BC₃²²⁺ as an irregular cluster: a two-sided bound from Temple's inequality, with the next level bounded by Sturmians

An electron moves around these fixed nuclei, with positions (x, y, z) in bohr:
  1: charge 5 at (−0.03, 0.19, 0.01)
  2: charge 6 at (−0.02, −0.14, 0.01)
  3: charge 6 at (0.26, 0.02, −0.01)
  4: charge 6 at (−0.21, 0.01, −0.02)
E is the ground-state energy. In atomic units, without the constant repulsion between the nuclei, H = −∇²/2 + V, where V is the sum over the nuclei of −(charge)/(distance from the nucleus). Write Δ for ∇².
A variational calculation with many Gaussians gives E ≈ −82.61 (computed). It guides the search, but the proof does not rely on it. The task is to bound E from both sides, without a basis set. Proved bounds are rounded outwards at each step, and the window comes from the printed bounds.

Let E₁ be the next level. On these states (H − E)(H − E₁) ≥ 0, as no level lies between. For a trial state with mean ⟨H⟩ < E₁ and variance σ² = ⟨H²⟩ − ⟨H⟩², that gives
  ⟨H⟩ − σ²/(E₁ − ⟨H⟩) ≤ E ≤ ⟨H⟩ (Temple's inequality).
E₁ may be replaced by a proved lower bound that is still above ⟨H⟩, but not by a variational estimate, which is too high. So first bound E₁ from below.

Let T = (k² − ∇²)/2. By the Birman–Schwinger principle, H has as many levels below −k²/2 as −kT⁻¹V has eigenvalues above k. For one nucleus of charge Z, that operator's eigenvalues are Z/n, and its eigenfunctions are the Sturmians of shell n, which are hydrogen-like orbitals that all have the exponent k. Keep the shells n ≤ N on each nucleus, and raise its other eigenvalues to Z/(N + 1). In the inner product ⟨f|T|g⟩, that gives
  −kT⁻¹V ≤ C + F,
where the number C is the sum of Z/(N + 1) over the nuclei, and F is the sum of Z(1/n − 1/(N + 1)) times the projection on each shell that is kept. F has finite rank, so its eigenvalues are those of a small matrix of the Sturmians' overlaps. These are polynomials times exponentials, such as (1 + kR) exp(−kR) for two 1s Sturmians a distance R apart. If C plus F's second largest eigenvalue on these states is at most k, then E₁ ≥ −k²/2. Here are the smallest such k, rounded up, as shells are added:
  N | size of the matrix | C | k | F's two largest eigenvalues | −k²/2, rounded down
  1 | 4 | 11.500 | 14.5 | 3.544, 2.983 | −105.2
  2 | 20 | 7.667 | 11.9 | 6.127, 4.206 | −70.9
  3 | 56 | 5.750 | 11.2 | 8.115, 5.434 | −62.8
At k = 11.2, the condition was verified in interval arithmetic, which proves E₁ ≥ −62.8.

Terms that are alike share a coefficient, and are written as sums:
  Σ is over all the nuclei
  Σ_B is over nucleus 2
  Σ_C is over nucleus 3
  Σ_D is over nucleus 4
  Σ_K is over the pair (1, 4), 0.26 apart
  Σ_L is over the pair (2, 4), 0.24 apart
  Σ_M is over the pair (2, 3), 0.32 apart
  Σ_N is over the pair (1, 2), 0.33 apart
  Σ_O is over the pair (1, 3), 0.34 apart
  Σ_T is over the triple (1, 2, 4)
  Σ_U is over the triple (1, 2, 3)
Inside a sum, a, b and d are the electron's distances from the first, second and third nucleus. So |∇a| = 1 and Δa = 2/a, and c = ∇a·∇b is the cosine of the angle between the directions to the two nuclei. Also r² = x² + y² + z².

Now take ψ = P, with P a combination of Slater-like functions, so that Hψ = VP − ΔP/2. The variance is the mean square of Hψ/ψ − ⟨H⟩, the deviation of the local energy. The tables of regions show where that is large, but do not steer the search. Each round scans a fixed list of functions, with exponents and constants sized from the variational calculation, skipping any that are nearly combinations of those in use. Of the candidates that do not raise ⟨H⟩ too far, it keeps the one that gives the least σ². The others shown are sampled afterwards, favouring a low σ² or ⟨H⟩ but leaving out near-ties with the one kept. These rounds are only computed, and the last state is then treated rigorously.

Using the computed E, draw an exponent at random near 0.9√(−2E), and round it. Start with equal orbitals on all the nuclei, P = Σ(exp(−12a)).
Then ⟨H⟩ ≈ −74.0 and σ² ≈ 3200. Temple's correction is about 3200/11 ≈ 290.

Round 1. The variance comes from these regions:
  region | probability | share of σ² | mean deviation there
  within 0.1 of nucleus 1 | 9% | 29% | 46
  within 0.1 of nucleus 2 | 10% | 18% | 26
  within 0.1 of nucleus 3 | 8% | 24% | 50
  within 0.1 of nucleus 4 | 10% | 17% | 25
  in between | 61% | 12% | −21
  over 0.3 from every nucleus | 2% | under 0.5% | −17
Some of the candidates have these Laplacians:
  f = Σ_K((a + b) exp(−6a − 6b)), Δf = Σ_K((2/a + 2/b − 48 − 12a/b − 12b/a + 72a + 72b − 24c + 72ac + 72bc) exp(−6a − 6b)).
  f = Σ_N(exp(−6a − 6b)/(a + b)), Δf = Σ_N((−12/(a(a + b)) − 12/(b(a + b)) + 72(1 + c)/(a + b) − 2/(a(a + b)²) − 2/(b(a + b)²) + 24(1 + c)/(a + b)² + 4(1 + c)/(a + b)³) exp(−6a − 6b)).
  f = Σ_K((a − b)² exp(−6a − 6b)), Δf = Σ_K((4(a − b)/a − 12(a − b)²/a − 4(a − b)/b − 12(a − b)²/b + 4(1 − c) + 72(1 + c)(a − b)²) exp(−6a − 6b)).
  f = Σ_N(ab exp(−10a − 10b)), Δf = Σ_N((2a/b + 2b/a − 20a(2 + c) − 20b(2 + c) + 2c + 200ab(1 + c)) exp(−10a − 10b)).
With the coefficients that minimize σ² for each of the 90 candidates, the results include:
  function | its coefficient | ⟨H⟩ | σ²
  Σ_U((a + b + d) exp(−4a − 4b − 4d)) | 32 | −79.22 | 110
  Σ_K((a + b) exp(−6a − 6b)) | 35 | −77.75 | 214
  Σ_N(exp(−6a − 6b)/(a + b)) | 4.0 | −75.74 | 1720
  Σ_K((a − b)² exp(−6a − 6b)) | −36 | −75.36 | 2220
  Σ_N(ab exp(−10a − 10b)) | 680 | −81.18 | 437
Keep Σ_U((a + b + d) exp(−4a − 4b − 4d)). Rounded, P = Σ(exp(−12a)) + 30 Σ_U((a + b + d) exp(−4a − 4b − 4d)).
Then ⟨H⟩ ≈ −79.3 and σ² ≈ 110. Temple's correction is about 110/17 ≈ 6.5.

Round 2. The variance comes from these regions:
  region | probability | share of σ² | mean deviation there
  within 0.1 of nucleus 1 | 6% | 10% | 3
  within 0.1 of nucleus 2 | 6% | 10% | −13
  within 0.1 of nucleus 3 | 5% | 1% | 2.0
  within 0.1 of nucleus 4 | 3% | 17% | −24
  in between | 75% | 57% | 1
  over 0.3 from every nucleus | 5% | 5% | 9
Some of the candidates have these Laplacians:
  f = Σ_N(exp(−6a − 6b)), Δf = Σ_N((−12/a − 12/b + 72 + 72c) exp(−6a − 6b)).
  f = Σ_N(exp(−20a − 20b)), Δf = Σ_N((−40/a − 40/b + 800 + 800c) exp(−20a − 20b)).
  f = x exp(−12√(0.1 + r²))/(0.1 + r²), Δf = (−60x/((0.1 + r²)√(0.1 + r²)) − 10x/(0.1 + r²)² + 144r²x/(0.1 + r²)² + 60r²x/((0.1 + r²)²√(0.1 + r²)) + 8r²x/(0.1 + r²)³) exp(−12√(0.1 + r²)).
With the coefficients that minimize σ² for each of the 89 candidates, the results include:
  function | its coefficient | ⟨H⟩ | σ²
  Σ_N(exp(−6a − 6b)) | 5.0 | −80.10 | 93.1
  Σ_N(exp(−20a − 20b)) | no gain (meaning under about 1%)
  x exp(−12√(0.1 + r²))/(0.1 + r²) | −17 | −80.48 | 88.6
  Σ_T(exp(−4a − 4b − 4d)) | 12 | −81.94 | 38.3
Keep Σ_T(exp(−4a − 4b − 4d)). Rounded, P = Σ(exp(−12a)) + 20 Σ_U((a + b + d) exp(−4a − 4b − 4d)) + 12 Σ_T(exp(−4a − 4b − 4d)).
Then ⟨H⟩ ≈ −82.0 and σ² ≈ 38. Temple's correction is about 38/19 ≈ 2.0.

Round 3. The variance comes from these regions:
  region | probability | share of σ² | mean deviation there
  within 0.1 of nucleus 1 | 6% | 24% | 7
  within 0.1 of nucleus 2 | 7% | 17% | −8
  within 0.1 of nucleus 3 | 3% | 6% | 1
  within 0.1 of nucleus 4 | 6% | 11% | −6
  in between | 74% | 38% | 0.4
  over 0.3 from every nucleus | 4% | 4% | 5
Some of the candidates have these Laplacians:
  f = Σ_O(exp(−12a)/(0.5 + b)), Δf = Σ_O((−24/(a(0.5 + b)) + 144/(0.5 + b) − 2/(b(0.5 + b)²) + 24c/(0.5 + b)² + 2/(0.5 + b)³) exp(−12a)).
  f = Σ_M(a² exp(−12b)), Δf = Σ_M((6 − 24a²/b + 144a² − 48ac) exp(−12b)).
  f = Σ_M(exp(−12b)/(0.2 + a)), Δf = Σ_M((−24/(b(0.2 + a)) + 144/(0.2 + a) − 2/(a(0.2 + a)²) + 24c/(0.2 + a)² + 2/(0.2 + a)³) exp(−12b)).
  f = Σ_L((a + b) exp(−6a − 6b)), Δf = Σ_L((2/a + 2/b − 48 − 12a/b − 12b/a + 72a + 72b − 24c + 72ac + 72bc) exp(−6a − 6b)).
  f = Σ_O((a − b)² exp(−6a − 6b)), Δf = Σ_O((4(a − b)/a − 12(a − b)²/a − 4(a − b)/b − 12(a − b)²/b + 4(1 − c) + 72(1 + c)(a − b)²) exp(−6a − 6b)).
  f = Σ_K(exp(−20a − 20b)), Δf = Σ_K((−40/a − 40/b + 800 + 800c) exp(−20a − 20b)).
With the coefficients that minimize σ² for each of the 88 candidates, the results include:
  function | its coefficient | ⟨H⟩ | σ²
  Σ_O(exp(−12a)/(0.5 + b)) | −0.36 | −82.07 | 28.9
  Σ_M(a² exp(−12b)) | −2.3 | −82.05 | 35.5
  Σ_M(exp(−12b)/(0.2 + a)) | no gain
  Σ_L((a + b) exp(−6a − 6b)) | 5.9 | −82.24 | 33.7
  Σ_O((a − b)² exp(−6a − 6b)) | −25 | −82.21 | 25.6
  Σ_K(exp(−20a − 20b)) | −13 | −82.00 | 35.6
Keep Σ_O((a − b)² exp(−6a − 6b)). Rounded, P = Σ(exp(−12a)) + 14 Σ_U((a + b + d) exp(−4a − 4b − 4d)) + 10 Σ_T(exp(−4a − 4b − 4d)) − 25 Σ_O((a − b)² exp(−6a − 6b)).
Then ⟨H⟩ ≈ −82.2 and σ² ≈ 26. Temple's correction is about 26/19 ≈ 1.4.

Round 4. The variance comes from these regions:
  region | probability | share of σ² | mean deviation there
  within 0.1 of nucleus 1 | 6% | 10% | 2
  within 0.1 of nucleus 2 | 8% | 12% | −5
  within 0.1 of nucleus 3 | 2% | 7% | −6
  within 0.1 of nucleus 4 | 7% | 8% | −2
  in between | 73% | 58% | 0.5
  over 0.3 from every nucleus | 4% | 5% | 5
Some of the candidates have these Laplacians:
  f = Σ_O((a² − b²) exp(−20a)), Δf = Σ_O((−120a + 40b²/a + 400a² − 400b² + 80bc) exp(−20a)).
  f = Σ_N((b − a) exp(−12b)), Δf = Σ_N((−2/a + 2/b − 48 + 24a/b − 144a + 144b + 24c) exp(−12b)).
  f = y exp(−20√(0.03 + r²)), Δf = (400r²y/(0.03 + r²) + 20r²y/((0.03 + r²)√(0.03 + r²)) − 100y/√(0.03 + r²)) exp(−20√(0.03 + r²)).
  f = Σ_C(a exp(−40a)), Δf = Σ_C((2/a − 160 + 1600a) exp(−40a)).
With the coefficients that minimize σ² for each of the 87 candidates, the results include:
  function | its coefficient | ⟨H⟩ | σ²
  Σ_O((a² − b²) exp(−20a)) | 1.0 | −82.20 | 23.9
  Σ_N((b − a) exp(−12b)) | no gain
  y exp(−20√(0.03 + r²)) | −48 | −82.32 | 22.2
  Σ_C(a exp(−40a)) | 0.98 | −82.21 | 25.3
  Σ_L((a + b) exp(−6a − 6b)) | 6.3 | −82.46 | 16.3
  Σ_N(exp(−6a − 6b)/(a + b)) | −0.34 | −82.26 | 23.3
Keep Σ_L((a + b) exp(−6a − 6b)). Rounded, P = Σ(exp(−12a)) + 10 Σ_U((a + b + d) exp(−4a − 4b − 4d)) + 8 Σ_T(exp(−4a − 4b − 4d)) − 30 Σ_O((a − b)² exp(−6a − 6b)) + 6 Σ_L((a + b) exp(−6a − 6b)).
Then ⟨H⟩ ≈ −82.45 and σ² ≈ 17. Temple's correction is about 17/20 ≈ 0.85.

Round 5. The variance comes from these regions:
  region | probability | share of σ² | mean deviation there
  within 0.1 of nucleus 1 | 5% | 8% | −1
  within 0.1 of nucleus 2 | 8% | 13% | −4
  within 0.1 of nucleus 3 | 2% | 16% | −9
  within 0.1 of nucleus 4 | 8% | 6% | −1.6
  in between | 73% | 49% | 0.7
  over 0.3 from every nucleus | 4% | 8% | 6
Some of the candidates have these Laplacians:
  f = Σ_M((b − a) exp(−12b)), Δf = Σ_M((−2/a + 2/b − 48 + 24a/b − 144a + 144b + 24c) exp(−12b)).
  f = Σ_M(exp(−6a − 6b)), Δf = Σ_M((−12/a − 12/b + 72 + 72c) exp(−6a − 6b)).
  f = Σ_O(exp(−6a − 12b)), Δf = Σ_O((−12/a − 24/b + 180 + 144c) exp(−6a − 12b)).
  f = Σ_D(a exp(−12a)), Δf = Σ_D((2/a − 48 + 144a) exp(−12a)).
With the coefficients that minimize σ² for each of the 86 candidates, the results include:
  function | its coefficient | ⟨H⟩ | σ²
  Σ_M((b − a) exp(−12b)) | 0.20 | −82.46 | 15.9
  Σ_M(exp(−6a − 6b)) | 2.4 | −82.54 | 9.90
  Σ_O(exp(−6a − 12b)) | 0.46 | −82.46 | 16.0
  Σ_N(exp(−6a − 6b)) | no gain
  Σ_U(abd exp(−4a − 4b − 4d)) | −87 | −82.52 | 12.4
  Σ_D(a exp(−12a)) | no gain
Keep Σ_M(exp(−6a − 6b)). Rounded, P = Σ(exp(−12a)) + 7 Σ_U((a + b + d) exp(−4a − 4b − 4d)) + 9 Σ_T(exp(−4a − 4b − 4d)) − 30 Σ_O((a − b)² exp(−6a − 6b)) + 7 Σ_L((a + b) exp(−6a − 6b)) + 2.4 Σ_M(exp(−6a − 6b)).
Then ⟨H⟩ ≈ −82.54 and σ² ≈ 10. Temple's correction is about 10/20 ≈ 0.50.

Round 6. The variance comes from these regions:
  region | probability | share of σ² | mean deviation there
  within 0.1 of nucleus 1 | 5% | 18% | −3
  within 0.1 of nucleus 2 | 9% | 13% | −2.5
  within 0.1 of nucleus 3 | 2% | 12% | −3
  within 0.1 of nucleus 4 | 8% | 8% | −1.8
  in between | 73% | 42% | 0.6
  over 0.3 from every nucleus | 3% | 7% | 4.2
Some of the candidates have these Laplacians:
  f = x² exp(−12√(0.03 + r²))/(0.03 + r²), Δf = (2/(0.03 + r²) − 84x²/((0.03 + r²)√(0.03 + r²)) − 14x²/(0.03 + r²)² + 144r²x²/(0.03 + r²)² + 60r²x²/((0.03 + r²)²√(0.03 + r²)) + 8r²x²/(0.03 + r²)³) exp(−12√(0.03 + r²)).
  f = Σ_N(exp(−12a)/(0.2 + b)), Δf = Σ_N((−24/(a(0.2 + b)) + 144/(0.2 + b) − 2/(b(0.2 + b)²) + 24c/(0.2 + b)² + 2/(0.2 + b)³) exp(−12a)).
  f = Σ_B(a³ exp(−12a)), Δf = Σ_B((12a − 96a² + 144a³) exp(−12a)).
  f = Σ_L(ab exp(−6a − 6b)), Δf = Σ_L((2a/b + 2b/a − 12a(2 + c) − 12b(2 + c) + 2c + 72ab(1 + c)) exp(−6a − 6b)).
  f = y² exp(−12√(0.03 + r²))/(0.03 + r²), Δf = (2/(0.03 + r²) − 84y²/((0.03 + r²)√(0.03 + r²)) − 14y²/(0.03 + r²)² + 144r²y²/(0.03 + r²)² + 60r²y²/((0.03 + r²)²√(0.03 + r²)) + 8r²y²/(0.03 + r²)³) exp(−12√(0.03 + r²)).
  f = Σ_M(exp(−12a)/(0.5 + b)), Δf = Σ_M((−24/(a(0.5 + b)) + 144/(0.5 + b) − 2/(b(0.5 + b)²) + 24c/(0.5 + b)² + 2/(0.5 + b)³) exp(−12a)).
  f = Σ_N((a² − b²) exp(−40a)), Δf = Σ_N((−240a + 80b²/a + 1600a² − 1600b² + 160bc) exp(−40a)).
With the coefficients that minimize σ² for each of the 85 candidates, the results include:
  function | its coefficient | ⟨H⟩ | σ²
  x² exp(−12√(0.03 + r²))/(0.03 + r²) | no gain
  Σ_N(exp(−12a)/(0.2 + b)) | no gain
  Σ_B(a³ exp(−12a)) | −39 | −82.557 | 8.13
  Σ_L(ab exp(−6a − 6b)) | −48 | −82.545 | 7.22
  y² exp(−12√(0.03 + r²))/(0.03 + r²) | 1.7 | −82.547 | 8.87
  Σ_M(exp(−12a)/(0.5 + b)) | no gain
  Σ_N((a² − b²) exp(−40a)) | 0.36 | −82.537 | 9.22
Keep Σ_L(ab exp(−6a − 6b)). Rounded, P = Σ(exp(−12a)) + 12 Σ_U((a + b + d) exp(−4a − 4b − 4d)) + 10 Σ_T(exp(−4a − 4b − 4d)) − 20 Σ_O((a − b)² exp(−6a − 6b)) + 15 Σ_L((a + b) exp(−6a − 6b)) + 2.5 Σ_M(exp(−6a − 6b)) − 50 Σ_L(ab exp(−6a − 6b)).
Then ⟨H⟩ ≈ −82.55 and σ² ≈ 7.4. Temple's correction is about 7.4/20 ≈ 0.37.

Round 7. The variance comes from these regions:
  region | probability | share of σ² | mean deviation there
  within 0.1 of nucleus 1 | 5% | 17% | −2
  within 0.1 of nucleus 2 | 9% | 8% | −1.0
  within 0.1 of nucleus 3 | 2% | 11% | −1
  within 0.1 of nucleus 4 | 8% | 7% | −0.6
  in between | 73% | 51% | 0.4
  over 0.3 from every nucleus | 3% | 6% | 0.4
Some of the candidates have these Laplacians:
  f = Σ_O(a² exp(−12b)), Δf = Σ_O((6 − 24a²/b + 144a² − 48ac) exp(−12b)).
With the coefficients that minimize σ² for each of the 84 candidates, the results include:
  function | its coefficient | ⟨H⟩ | σ²
  y² exp(−12√(0.03 + r²))/(0.03 + r²) | 1.8 | −82.555 | 6.51
  Σ_O(a² exp(−12b)) | −1.1 | −82.559 | 6.63
  Σ_K((a + b) exp(−6a − 6b)) | 4.0 | −82.569 | 5.80
  Σ_M(exp(−12b)/(0.2 + a)) | no gain
Keep Σ_K((a + b) exp(−6a − 6b)). Rounded, P = Σ(exp(−12a)) + 12 Σ_U((a + b + d) exp(−4a − 4b − 4d)) + 10 Σ_T(exp(−4a − 4b − 4d)) − 20 Σ_O((a − b)² exp(−6a − 6b)) + 15 Σ_L((a + b) exp(−6a − 6b)) + 3 Σ_M(exp(−6a − 6b)) − 60 Σ_L(ab exp(−6a − 6b)) + 4 Σ_K((a + b) exp(−6a − 6b)).
Then ⟨H⟩ ≈ −82.56 and σ² ≈ 5.9. Temple's correction is about 5.9/20 ≈ 0.30.
One more round still finds a gain, but only seven rounds were planned, so stop here.

For the last state kept, integration with interval arithmetic on boxes, with separate bounds at the nuclei and far away, gives −82.585 ≤ ⟨H⟩ ≤ −82.539 and σ² ≤ 6.01. Temple's correction is at most 6.01/19.7 ≤ 0.306, which proves −82.891 ≤ E ≤ −82.539, a window of 0.35.